Bounds on the charge gap of a C₁₁H₁₁ non-Kekulé triradical with one square in the Hubbard model

The molecule is C₁₁H₁₁, with the SMILES [CH2]C(=C)C1=CC(=C)C1=C([CH2])[CH2]. Its 11 carbons, numbered in that order, have one π orbital each, and the 11 bonds are 1–2–3, 4–5–6–7, 8–9–10, 2–4, 4–8, 6–8 and 9–11. The Hamiltonian is H = −t Σ hᵢⱼ + U Σ nᵢ↑nᵢ↓, where hᵢⱼ = Σσ (c†ᵢσ cⱼσ + h.c.) hops along a bond. Here t = 1 and U = 3, so energies are in units of t.

E(N) is the lowest energy of this finite lattice model with N π electrons and any spin. We bound Δ = E(12) + E(10) − 2E(11), the model's ionization energy less its electron affinity.

Bounds are rounded outwards (lower ones down, upper ones up). Differences and percentages come from the printed numbers.

The Hückel levels are ±2.4384, ±1.6577, ±1.4142, ±0.5532 and 0 (three times), so 11 free electrons leave an open shell, with three in the three orbitals at 0. The graph is bipartite, so particle–hole symmetry gives E(12) = E(10) + 3.

energy | N = 10 | N = 11 | N = 12 | second difference
free electrons | −12.1270 | −12.1270 | −12.1270 | 0.0000
least interaction energy | 0 | 0 | 3 | 3
best determinant found (upper bounds) | −6.811 | −6.105 | −3.811 | 1.588
Lanczos vector (upper bounds) | −7.659 | −6.827 | −4.659 | 1.336

The Lanczos vectors have spins 1, 1/2 and 1. To prove Δ > 0, lower bounds on E(10) and E(12) must add up to more than 2×(−6.827) = −13.654. For each N we minimize ⟨H⟩ over moments for which ⟨A†B⟩ is a positive semidefinite matrix and ⟨A†(Σnᵢ − N)⟩ = 0, averaging over the four permutations of the atoms that preserve H, and verify the dual solution in interval arithmetic. For N = 11 every multiplet has a member with total Sᶻ = ½, so that is fixed too. Rung 0 draws A and B from 1, cᵢσ, nᵢ, nᵢ↑nᵢ↓, cᵢ↑cᵢ↓ and the spins Sᵢ, and each later rung adds a family, all together with adjoints, spin-rotated images and i ↔ j.

rung | added | most moments | seconds | E(10) ≥ | E(11) ≥ | E(12) ≥ | Δ ≥ | Δ ≤
0 | – | 320 | 0.6 | −12.128 | −12.128 | −9.128 | −7.602 | 11.938
1 | nᵢ↓cᵢ↑ on the 11 atoms | 432 | 0.7 | −8.883 | −7.755 | −5.883 | −1.112 | 3.192
2 | Sᶻᵢcⱼ↑ + S⁻ᵢcⱼ↓ on the 11 bonds | 856 | 3.0 | −8.261 | −7.172 | −5.261 | 0.132 | 2.026
3 | Sᶻᵢcₖ↑ + S⁻ᵢcₖ↓ on the 14 pairs i, k two bonds apart | 1740 | 14 | −7.999 | −6.973 | −4.999 | 0.656 | 1.628
4 | nᵢcⱼ↑ on the 11 bonds | 2602 | 42 | −7.960 | −6.963 | −4.960 | 0.734 | 1.608
5 | c†ⱼ↓cᵢ↑cᵢ↓ on the 11 bonds | 3654 | 89 | −7.893 | −6.939 | −4.893 | 0.868 | 1.560

Rung 2 is the first to prove Δ > 0. By the last, 11 electrons are favoured over both 10 and 12 for every chemical potential between −6.827 + 7.893 = 1.066 and −4.893 + 6.827 = 1.934. Rung 5 shows that the determinants' 1.588 is too high. The last brackets on the three energies are 0.234, 0.112 and 0.234 wide, which makes that on Δ 0.692 wide, or 52% of the trial states' |Δ|.

Rung 4 gives these bounds when it is told less about the sector.

rung 4 with | E(10) ≥ | E(11) ≥ | E(12) ≥ | Δ ≥ | Δ ≤
no condition on Sᶻ | −7.960 | −6.966 | −4.960 | 0.734 | 1.614
only ⟨Σnᵢ⟩ = N | −7.960 | −6.966 | −4.960 | 0.734 | 1.614

These are some of the last rung's uncertified moments, with the symmetry-averaged trial states' in brackets.

moment | N = 10 | N = 11 | N = 12
⟨n₁⟩ | 0.927 (0.984) | 1.000 (1.000) | 1.073 (1.016)
⟨n₂⟩ | 0.923 (0.983) | 1.000 (1.000) | 1.077 (1.017)
⟨n₄⟩ | 0.885 (0.902) | 1.000 (1.000) | 1.115 (1.098)
⟨n₅⟩ | 0.879 (0.782) | 1.000 (1.000) | 1.121 (1.218)
⟨n₆⟩ | 0.932 (0.973) | 1.000 (1.000) | 1.068 (1.027)
⟨n₇⟩ | 0.939 (0.982) | 1.000 (1.000) | 1.062 (1.018)
⟨n₈⟩ | 0.844 (0.691) | 1.000 (1.000) | 1.157 (1.309)
Σ⟨nᵢ↑nᵢ↓⟩ | 0.898 (0.982) | 1.196 (1.222) | 1.898 (1.982)

For other values of U rung 3 gives:

U | E(10) | E(11) | E(12) | Δ ≥ | trial Δ | Δ ≤
1 | [−10.339, −10.256] | [−10.021, −9.970] | [−9.339, −9.256] | 0.262 | 0.428 | 0.530
2 | [−8.995, −8.787] | [−8.320, −8.215] | [−6.995, −6.787] | 0.440 | 0.856 | 1.066
4 | [−7.248, −6.800] | [−5.918, −5.751] | [−3.248, −2.800] | 1.006 | 1.902 | 2.236
8 | [−5.557, −4.911] | [−3.501, −3.363] | [2.443, 3.089] | 3.612 | 4.904 | 5.180
16 | [−4.354, −3.670] | [−1.835, −1.772] | [11.646, 12.330] | 10.836 | 12.204 | 12.330